A sum of squares for a multi-spin Ising model in a transverse field on an infinite sawtooth chain

Each site has a spin ½ with Pauli matrices X, Y, Z, and a string is a product of these. H is the sum of h over all shifts of the site numbers by multiples of 2. Enclose the ground-state energy per cell, e₀, for
  (a) h = −Z₁Z₂Z₃ − 4X₁ − 4X₂
  (b) h = 2Z₁Z₂Z₃ − 5X₁ − 5X₂
  (c) h = Z₁Z₂Z₃ − 3X₁ − 4X₂

Bounds are rounded outwards (lower ones down, upper ones up). Unless stated otherwise, percentages come from the rounded numbers as printed.

(a) Giving each term its own lowest eigenvalue, e₀ ≥ −9. The aim is to write the energy as a constant plus squares A†A, whose means cannot be negative. H is unchanged by shifts. Average the ground state over them, and write ≃ between operators that then have equal means. In A†A, two strings with real coefficients leave a cross term only if they commute, and a relative factor i reverses that. Take
  A₁ = 8 − Z₁Z₂Z₃ − 4X₂ − 4X₃
    A₁² = 97 − 16Z₁Z₂Z₃ − 64X₂ − 64X₃ + 32X₂X₃ ≃ 97 − 16Z₁Z₂Z₃ − 64X₂ − 64X₁ + 32X₂X₃
Let W = A₁², and compare it with the energy term by term:
operator | coefficient in W | in 16h
Z₁Z₂Z₃ | −16 | −16
X₁ | −64 | −64
X₂ | −64 | −64
X₂X₃ | 32 | 0
1 | 97 | 0
So 16h ≃ W − 97 − 32X₂X₃. As ⟨W⟩ ≥ 0 and no string's mean exceeds 1 in size, e₀ ≥ (−97 − 32)/16 = −129/16 = −8.0625.

For an upper bound, take the state with X₁ = X₂ = 1, repeated every two sites. Only products of the fixed strings have nonzero means, so ⟨Z₁Z₂Z₃⟩ = 0. This gives ⟨h⟩ = −4 − 4 = −8.

Hence −8.0625 ≤ e₀ ≤ −8, a gap of 0.78% of the trial energy's depth below the spectrum's mean (at 0). A ring of 12 sites gives −8.042 (uncertified).

(b) Term by term, e₀ ≥ −12. Average as before. Take
  A₁ = 6Z₁Z₂Z₃ + X₂ − 6iZ₁Z₂Y₃ + Z₁Z₂Z₄Z₅
    A₁†A₁ = 74 − 72X₃ + 12Z₃Z₄Z₅ − 12Z₁Y₂Y₃ ≃ 74 − 72X₁ + 12Z₁Z₂Z₃ − 12Z₁Y₂Y₃
  A₂ = 6 + 2Z₁Z₂Z₃ − 6X₂ − iZ₁Z₂Y₃
    A₂†A₂ = 77 + 24Z₁Z₂Z₃ − 72X₂ − 4X₃ + 12Z₁Y₂Y₃ ≃ 77 + 24Z₁Z₂Z₃ − 72X₂ − 4X₁ + 12Z₁Y₂Y₃
Let W = A₁†A₁ + A₂†A₂:
operator | in W | in 18h
Z₁Z₂Z₃ | 12 + 24 = 36 | 36
X₁ | −72 − 4 = −76 | −90
X₂ | −72 | −90
Z₁Y₂Y₃ | −12 + 12 = 0 | 0
1 | 74 + 77 = 151 | 0
So 18h ≃ W − 151 − 14X₁ − 18X₂. Thus e₀ ≥ (−151 − 14 − 18)/18 = −61/6 ≥ −10.1667.

For an upper bound, start from the state with X₁ = X₂ = 1, repeated every two sites. With c = cos θ and s = sin θ, U = exp(iθG/2) has U†PU = cP + i·sPG if P anticommutes with G. Apply U, with all its repeats, for
  G = Z₁Y₂Z₃, c₁ = 40/41, s₁ = −9/41
Only products of the fixed strings have nonzero means in the starting state, so ⟨Z₁Z₂Z₃⟩ = s₁ = −9/41, ⟨X₁⟩ = c₁² = 1600/1681, ⟨X₂⟩ = c₁ = 40/41. This gives ⟨h⟩ = 2·(−9/41) − 5·(1600/1681) − 5·(40/41) ≤ −10.0761.

Hence −10.1667 ≤ e₀ ≤ −10.0761, a gap of 0.90% of the trial energy's depth below the spectrum's mean (at 0). A ring of 12 sites gives −10.133. Of the unrounded lower bound's slack in that ring, in shares rounded to add up, the squares in turn hold 16%, 16%, and the leftover terms 68%.

(c) Term by term, e₀ ≥ −8. Average as before. Take
  A₁ = 6 + Z₁Z₂Z₃ − 3X₂ − 3X₃
    A₁² = 55 + 12Z₁Z₂Z₃ − 36X₂ − 36X₃ + 18X₂X₃ ≃ 55 + 12Z₁Z₂Z₃ − 36X₂ − 36X₁ + 18X₂X₃
Let W = A₁²:
operator | in W | in 12h
Z₁Z₂Z₃ | 12 | 12
X₁ | −36 | −36
X₂ | −36 | −48
X₂X₃ | 18 | 0
1 | 55 | 0
So 12h ≃ W − 55 − 12X₂ − 18X₂X₃. Thus e₀ ≥ (−55 − 12 − 18)/12 = −85/12 ≥ −7.0834.

For an upper bound, take the state with X₁ = X₂ = 1, repeated every two sites. Then ⟨Z₁Z₂Z₃⟩ = 0. This gives ⟨h⟩ = −3 − 4 = −7.

Hence −7.0834 ≤ e₀ ≤ −7, a gap of 1.2% of the trial energy's depth below the spectrum's mean (at 0). A ring of 12 sites gives −7.050.